Closed-walk bounds for the Kitaev model on the honeycomb lattice

Spins 1/2, with their three Pauli matrices Γ, sit on the infinite honeycomb lattice. Its 2D cell has two sites (A1, A2), and A2(−1,0) is A2 shifted by (−1,0) cells. Each cell's three bonds are equivalent, with K = 1: A1–A2, A1–A2(−1,0), A1–A2(0,−1).
A site uses a different Γ for each of its bonds in H = Σ K ΓᵢΓⱼ. Bound the ground-state energy per site, e, without assuming a flux sector.

Bounds are rounded outwards (lower ones down, upper ones up), and any percentage after “over” down. Gaps come from the printed bounds.

Kitaev's mapping turns H into free Majorana fermions with conserved bond signs uᵢⱼ = −uⱼᵢ = ±1. For the best signs, e = −⟨|ε|⟩/2, averaged over the eigenvalues ε of Mᵢⱼ = iKuᵢⱼ. Row sums show |ε| ≤ 3. The moments μₙ = ⟨εⁿ⟩ count closed walks, and odd loops cancel against their reverses. Let w₁, w₂ be the mean product of iu around these loops, from −1 (π flux) to 1:
w₁: A1–A2–A1(1,0)–A2(1,−1)–A1(1,−1)–A2(0,−1), one hexagon a cell
w₂: A1–A2–A1(0,1)–A2(0,1)–A1(1,1)–A2(1,0)–A1(1,0)–A2(1,−1)–A1(1,−1)–A2(0,−1), three decagons a cell
With ΣK² = 3 at A1,
  μ₂ = 3
  μ₄ = 15
  μ₆ = 87 + 6w₁
  μ₈ = 543 + 96w₁
  μ₁₀ = 3543 + 1080w₁ + 30w₂

Cauchy–Schwarz gives e ≥ −√μ₂/2 ≥ −0.8661. An even polynomial that touches t = |ε| from above at 1 and 5/2 uses more:
  1475 + 2211t² − 272t⁴ + 16t⁶ − 3430t = (t − 1)²(2t − 5)²(59 + 28t + 4t²) ≥ 0.
Averaging gives 3430⟨|ε|⟩ ≤ 5420 + 96w₁, which is at most 5516, at w₁ = 1. So e ≥ −197/245 > −0.8041.

For a trial sector, take u = 1 along each bond as listed, but −1 on A1–A2, repeated in every cell. Then w₁ = 1 and w₂ = 1, and this sector has μ₄ = 15 and μ₆ = 93. Hölder's inequality gives e ≤ −√(μ₂³/μ₄)/2 ≤ −0.6708, and polynomials under |ε| of degree 8, 12, 16, 20 and 60 give −0.7499, −0.7722, −0.7797, −0.7828 and −0.7870. An uncertified band sum is −0.7873.

Any even polynomial above |ε| on [0, 3] bounds e from below once every loop is given its worst flux. A linear program picks one of each degree, and Sturm's theorem checks it. The last two columns describe the uncertified optimum, and like the gap they use the loop relations.
degree | loop types | e ≥ | with loop relations | relative gap to −0.7870 | touches at t | w₁, w₂
2 | 0 | −0.8661 | −0.8661 | 10% | 1.7 | –
4 | 0 | −0.8204 | −0.8204 | 4.2% | 1.4, 3.0 | –
6 | 1 | −0.8018 | −0.8018 | 1.9% | 1.2, 2.6 | 1
8 | 1 | −0.7960 | −0.7960 | 1.1% | 1.0, 2.3, 3.0 | 1
10 | 2 | −0.7927 | −0.7927 | 0.72% | 0.9, 2.0, 2.8 | 1, 1
12 | 3 | −0.7917 | −0.7911 | 0.52% | 0.9, 1.8, 2.6, 3.0 | 1, 1
14 | 7 | −0.7912 | −0.7900 | 0.38% | 0.8, 1.6, 2.4, 2.9 | 1, 1
16 | 10 | −0.7912 | −0.7893 | 0.29% | 0.7, 1.4, 2.2, 2.8, 3.0 | 1, 1
18 | 25 | −0.7912 | −0.7888 | 0.23% | 0.7, 1.3, 2.0, 2.6, 2.9 | 1, 1
20 | 44 | −0.7912 | −0.7885 | 0.19% | 0.6, 1.2, 1.9, 2.5, 2.8, 3.0 | 1, 1
The 4088 loop relations at degree 20 are among the linear inequalities that follow when two loops' signs fix that of a third.

The best lower bound is the table's entry for degree 20 with loop relations, from a separate polynomial that isn't printed. So −0.7885 ≤ e ≤ −0.7870. At degree 20 with the loop relations, w₁ ≤ 0.89 would force e ≥ −0.7868, so over 94% of those hexagons have zero flux; and w₂ ≤ 0.83 would force e ≥ −0.7868, so over 91% of those decagons have zero flux.